Gap of a frustration-free condensate with 3 modes

N bosons with annihilators a, b, c have the Hamiltonian H/N, where H = 3B₁†B₁ + B₂†B₂ + 3B₃†B₃ + B₄†B₄ + 2B₅†B₅ + 2B₆†B₆ and
B₁ = a² − ab
B₂ = ab − bc
B₃ = ab − c²
B₄ = ac − b²
B₅ = b² − bc
B₆ = b² − c²
Bound the least nonzero level Δ as N → ∞.

All bounds are rounded outwards (lower ones down, upper ones up). The percentage width comes from the printed bounds.

H is a sum of positive terms hᵢⱼ, one for each pair of particles. On monomials in the creation operators it acts by differentiation, and is an integer matrix. Two particles: H = [[6,−3,0,0,0,0], [−6,7,0,0,−1,−6], [0,0,1,−2,0,0], [0,0,−1,10,−2,−4], [0,−1,0,−4,3,0], [0,−3,0,−4,0,10]] on a²,ab,ac,b²,bc,c². So a pair term has norm at most 15.898.

Upper bounds. A condensate φ on which every B vanishes has zero energy. Move one boson to an eigenvector of the weighted sum of ∇B∇Bᵀ/|φ|². That state is an eigenstate of H/N up to an error of order 1/√N, so each nonzero eigenvalue x is at least Δ. For example, by amplitudes a:b:c,
1:1:1 has [[8,−2,−6], [−2,20,−18], [−6,−18,24]]/3, x(3x² − 52x + 156) = 0, so Δ ≤ (26 − 4√13)/3 ≤ 3.85927.

Lower bounds. H² sums products of pair terms that coincide (≥ 0), share one particle (T) or are disjoint (R ≥ 0). If T + tR ≥ κH for n particles and some fixed t, averaging over the n-subsets of N particles gives T + tR(n − 3)/(N − 3) ≥ κH(N − 2)/(n − 2). For large N the left side is at most H², so Δ ≥ κ/(n − 2). For n = 3, κ is the least generalized eigenvalue away from the zero mode. On the class of connected states on which H acts:
a³,a²b,a²c,ab²,abc,ac²,b³,b²c,bc²,c³: H = [[18,−6,0,0,0,0,0,0,0,0], [−18,20,0,−6,−1,−6,0,0,0,0], [0,0,8,−2,−3,0,0,0,0,0], [0,−6,−2,24,−2,−4,0,−2,−6,0], [0,−2,−6,−4,11,0,−6,0,−2,−18], [0,−6,0,−4,0,12,0,−2,0,0], [0,0,0,0,−1,0,30,−4,−4,0], [0,0,0,−2,0,−2,−12,16,−4,−12], [0,0,0,−6,−1,0,−12,−4,16,0], [0,0,0,0,−3,0,0,−4,0,30]], T = [[270,−150,0,36,3,18,0,0,0,0], [−450,356,18,−186,−9,−66,6,18,20,18], [0,18,26,−30,−18,0,18,4,12,0], [108,−186,−30,382,−26,−24,24,−28,−126,60], [18,−18,−36,−52,104,6,−156,76,6,−432], [54,−66,0,−24,3,60,24,−26,24,0], [0,2,6,8,−26,8,624,−116,−86,66], [0,18,4,−28,38,−26,−348,214,−38,−312], [0,20,12,−126,3,24,−258,−38,188,0], [0,6,0,20,−72,0,66,−104,0,600]], κ = 1.264
So Δ ≥ 1.26.

Lower bounds on Δ as n grows. Knabe's version uses only the n-particle gap ε and the pair term's norm, and the other columns are κ/(n − 2):
n | largest matrix | gap ε of H ≥ | Knabe (ε − 15.898)/(n − 2) | t = 0 | t = 1 | t = 100 | seconds
3 | 10 | 5.186 | none | 1.26 | 1.26 | 1.26 | 0.02
4 | 15 | 11.01 | none | 2.16 | 3.20 | 3.833 | 0.02
5 | 21 | 15.03 | none | 2.67 | 3.43 | 3.8495 | 0.03
7 | 36 | 22.77 | 1.3744 | 3.19 | 3.60 | 3.8545 | 0.03
10 | 66 | 34.35 | 2.3065 | 3.46 | 3.70 | 3.8566 | 0.05
15 | 136 | 53.66 | 2.90 | 3.55 | 3.762 | 3.8577 | 0.1
25 | 351 | 92.25 | 3.31 | 3.62 | 3.804 | 3.85838 | 0.7

So 3.85838 ≤ Δ ≤ 3.85927, a width of 0.023% of the upper bound. A worst state (uncertified) at n = 25, t = 100 has mean composition 35:33:32%, against 33:33:33% (100% in all before rounding) for the best condensate above.